Grand potential of free fermions on the Lieb lattice with two types of bond at T = 1

The infinite Lieb lattice has sites A, B and C in each cell (r₁,r₂). With a bare letter meaning cell 0, the bonds of type 1 are the translates of A–B and A–B(−1,0); those of type 2 are the translates of A–C and A–C(0,−1). Spinless fermions hop with the one-particle matrix h, whose elements are −1 on type 1 and −2 on type 2, with site energies 0 on A, C and 2 on B measured from the chemical potential. With Boltzmann's constant 1, bound W = 1/3 − T ln 2 − Ω, where Ω is the grand potential per site.

Bounds are rounded outwards (lower ones down, upper ones up), and the gaps between them come from the printed numbers.

Over h's eigenvalues ε, Ω = ⟨ε⟩/2 − T⟨ln 2cosh(ε/2T)⟩. So W is the mean of g(x) = ln cosh((1/2)√x) over the spectrum of x = h². As a sum of T ln(1 + x/ν²) over Matsubara frequencies ν, g has derivatives of alternating sign. The absolute entries of h map the site weights (5, 4, 4) to (24, 18, 20), at most 5 times as much, so x ≤ 25.

Summing the squares in a row of hᵏ gives the diagonal of h²ᵏ.
At A, h²: 2×2² + 2×1² = 10; h⁴: 10² + 2×4² + 2×2² + 2×1² = 142; h⁶: 2×28² + 2×15² + 2×8² + 5×4² + 6×2² + 2×1² = 2252; h⁸: 142² + 2×80² + 2×36² + 2×24² + 2×16² + 10×8² + 6×4² + 2×1² = 37958.
At B, h²: 2² + 2×1² = 6; h⁴: 6² + 6×2² + 2×1² = 62; h⁶: 16² + 2×15² + 10×4² + 2×1² = 868; h⁸: 62² + 4×38² + 2×36² + 2×24² + 10×8² + 6×4² + 4×2² + 2×1² = 14118.
At C, h²: 2×2² = 8; h⁴: 8² + 2×4² + 4×2² = 112; h⁶: 2×28² + 2×8² + 4×4² + 4×2² = 1776; h⁸: 112² + 2×72² + 4×38² + 2×16² + 8×8² + 8×4² + 4×2² = 29856.

For k = 0, 1, …, the moments mₖ = ⟨xᵏ⟩ begin 1, 8, 316/3, 1632, 81932/3, 1439024/3, 26191960/3, 490463872/3. The means of (25 − x)xᵏ begin 17, 284/3, 3004/3, 40468/3, 203092, 9783640/3.

A Gauss, Radau or Lobatto rule replaces the spectrum by a few weighted nodes with the same moments up to order K, fixing none, one or both ends of x's range as nodes. The others are the roots of a polynomial that is orthogonal under the weight which vanishes at those ends. The rule integrates a Hermite interpolant of g, whose remainder has one sign, so rules with a node at 0 give lower bounds and the others upper bounds.
K = 1: Lobatto gives (17/25) g(0) + (8/25) g(25), so W ≥ 0.580.
   Gauss gives g(8), so W ≤ 0.779.
K = 2: Radau gives (31/79) g(0) + (48/79) g(79/6), so W ≥ 0.697.
   Radau gives (867/991) g(284/51) + (124/991) g(25) ≈ 0.505 + 0.227, so W ≤ 0.732.
K = 3: Lobatto gives 0.322006 g(0) + 0.620546 g(751/71) + 0.0574479 g(25) ≈ 0 + 0.6025 + 0.1042, so W ≥ 0.7067.
   Gauss, from the roots of 93x² − 1776x + 4412, gives 0.6171 g(2.935) + 0.38293 g(16.161) ≈ 0.2032 + 0.5111, so W ≤ 0.7143.
K = 4: Radau, from the roots of 1103x² − 26202x + 119981, gives 0.2213 g(0) + 0.499293 g(6.19425) + 0.27944 g(17.561) ≈ 0 + 0.31506 + 0.39601, so W ≥ 0.7110.
   Radau, from the roots of 18137x² − 302683x + 617224, gives 0.55055 g(2.3780) + 0.425240 g(14.3107) + 0.02421 g(25) ≈ 0.14962 + 0.51914 + 0.04391, so W ≤ 0.7127.
K = 5: Lobatto, from the roots of 77153x² − 1608391x + 6018940, gives 0.18154 g(0) + 0.46804 g(4.8886) + 0.33717 g(15.958) + 0.013252 g(25) ≈ 0 + 0.24167 + 0.44590 + 0.02403, so W ≥ 0.71160.
   Gauss, from the roots of 79643x³ − 2479788x² + 19889393x − 27888184, gives 0.45773 g(1.7709) + 0.362550 g(10.4573) + 0.179716 g(18.9080) ≈ 0.09463 + 0.34892 + 0.26847, so W ≤ 0.71202.

Gaps are relative to the last row's midpoint, W ≈ 0.712, and K = 9 is skipped.
K | W ≥ | W ≤ | gap/W
6 | 0.71181 | 0.71192 | 0.015%
7 | 0.711842 | 0.711869 | 0.0038%
8 | 0.7118540 | 0.7118611 | 0.0010%
10 | 0.71185645 | 0.71185693 | 6.7×10⁻⁵%
These rules and 20 exact moments took 0.08 s. The high-temperature series begins 1 − 79/144 + 17/30 − 348211/483840 ≈ 0.2984, with growing terms from the second on. At K = 8, knowing only x ≤ 50 gives W ≤ 0.7118646, and having no ceiling W ≤ 0.7118687, which multiply the gap by 1.5 and 2.1.

The derivatives of ½√x tanh(√x/2T) and of √x alternate too. At K = 10, the first gives the energy −0.7653327 ≤ ⟨H − μN⟩ ≤ −0.7653270 per site, hence for the entropy s = (⟨H − μN⟩ − Ω)/T, 0.3063375 ≤ s ≤ 0.3063438. The second gives −0.938 ≤ Ω ≤ −0.922 at T = 0.